Delsarte–Yudin bounds for 42 particles on the sphere S⁵ with the soft-core repulsion 1/(1 + (r/1.2)⁶)

N = 42 classical particles lie on the unit sphere in ℝ⁶, and r is the chord between two. The energy E sums 1/(1 + (r/1.2)⁶) over all 861 pairs, and E₀ is its minimum. Particles may coincide.

Bounds, including those on the energy's second difference in N, are rounded outwards (lower ones down, upper ones up). Gaps and the slack on the trial come from the printed bounds.

Write 1/(1 + (r/1.2)⁶) as f(t), with t = x·y = 1 − r²/2. The zonal polynomials of S⁵ are P₁ = t, P₂ = (6t² − 1)/5, P₃ = (8t³ − 3t)/5, P₄ = (80t⁴ − 48t² + 3)/35, P₅ = (24t⁵ − 20t³ + 3t)/7, … By the addition theorem, each structure factor S_k = 1 + (1/21) Σ_pairs P_k(t) is a sum of squares. For h = Σ c_k P_k,
E = 882 c₀ − 21 h(1) + Σ_pairs (f − h) + 21 Σ_(k≥1) c_k S_k,
so E₀ ≥ 882 c₀ − 21 h(1) if h ≤ f and c₁, c₂, … ≥ 0. Numerically f = 0.361 + 0.618 P₁ + 0.347 P₂ − 0.0810 P₃ − 0.233 P₄ − 0.118 P₅ + 0.0266 P₆ + … The negative P₃ term rules out h = f.

Linear programs find h, and interval arithmetic proves h ≤ f. The dual optimum (uncertified) gives a particle w partners at each contact point t, and its first negative S_k shows the least degree worth trying next.
degree | t (w) with w ≥ 0.01 | f(t) | lower bound | next S_k ≤ −0.002 (k ≤ 14) | seconds
1 | −0.024 (41) | 0.258 | 221.9 | S₂ = −7.2 | 0.04
2 | −0.167 (36), 1 (5) | 0.19, 1 | 248.878192 | – | 0.05

The best of 300 descents puts the particles on 7 sites, to within r = 0.02: 7 sites holding 6. Pairs of sites lie at t = −1/6 (×21). Its S_k start 0, 0, 9.3, 7.8, 3.9, 5.6. Its verified energy gives 248.878192 ≤ E₀ ≤ 248.878193. Random positions average 310.84, so the correlation energy (the amount that the upper bound saves) is 61.96. Relative to the correlation energy, the gap is 44% at degree 1 and under 0.0001% at 2.

A short certificate is exactly
h = 0.30598 + 0.4813 P₁ + 0.2127 P₂,
with h ≤ f proved on 14 subintervals. It has h(1) = 0.99998 against f(1) = 1, so E₀ ≥ 248.87478. Its slack on the trial is 0.00341. From unrounded values, the S_k supply under 0.1% of that. The table shares out the rest, assigning the trial's pairs to the nearest local minimum of f − h.
t | P₁, P₂ | f | h | pairs | share of slack
−1 | −1, 1 | 0.04458 | 0.03738 | 0 | 0%
−0.167 | −0.167, −0.167 | 0.19018 | 0.19018 | 756 | 38.5%
1 | 1, 1 | 1.00000 | 0.99998 | 105 | 61.5%

The same h gives E₀ ≥ 0.15299N² − 0.49999N for every N.
N | lower | trial's sites × occupancy | upper
40 | 224.784 | 1×7 + 3×6 + 3×5 | 225.682
41 | 236.67 | 3×6 + 4×5 + 1×2 + 1×1 | 240.01
42 | 248.87478 | 7×6 | 248.878193
43 | 261.37 | 5×6 + 2×5 + 1×2 + 1×1 | 264.64
44 | 274.18 | 2×7 + 3×6 + 2×5 + 1×2 | 276.92
With the best bounds for 42, this puts E₀(43) − 2E₀(42) + E₀(41) between 0.2 and 6.9.

Must particles come close? If all pairs have r ≥ r₀, h ≤ f is only needed there, and degree 14 gives E ≥ 248.8990 for r₀ = 0.02. That exceeds the upper bound, so every ground state has a pair with r < 0.02.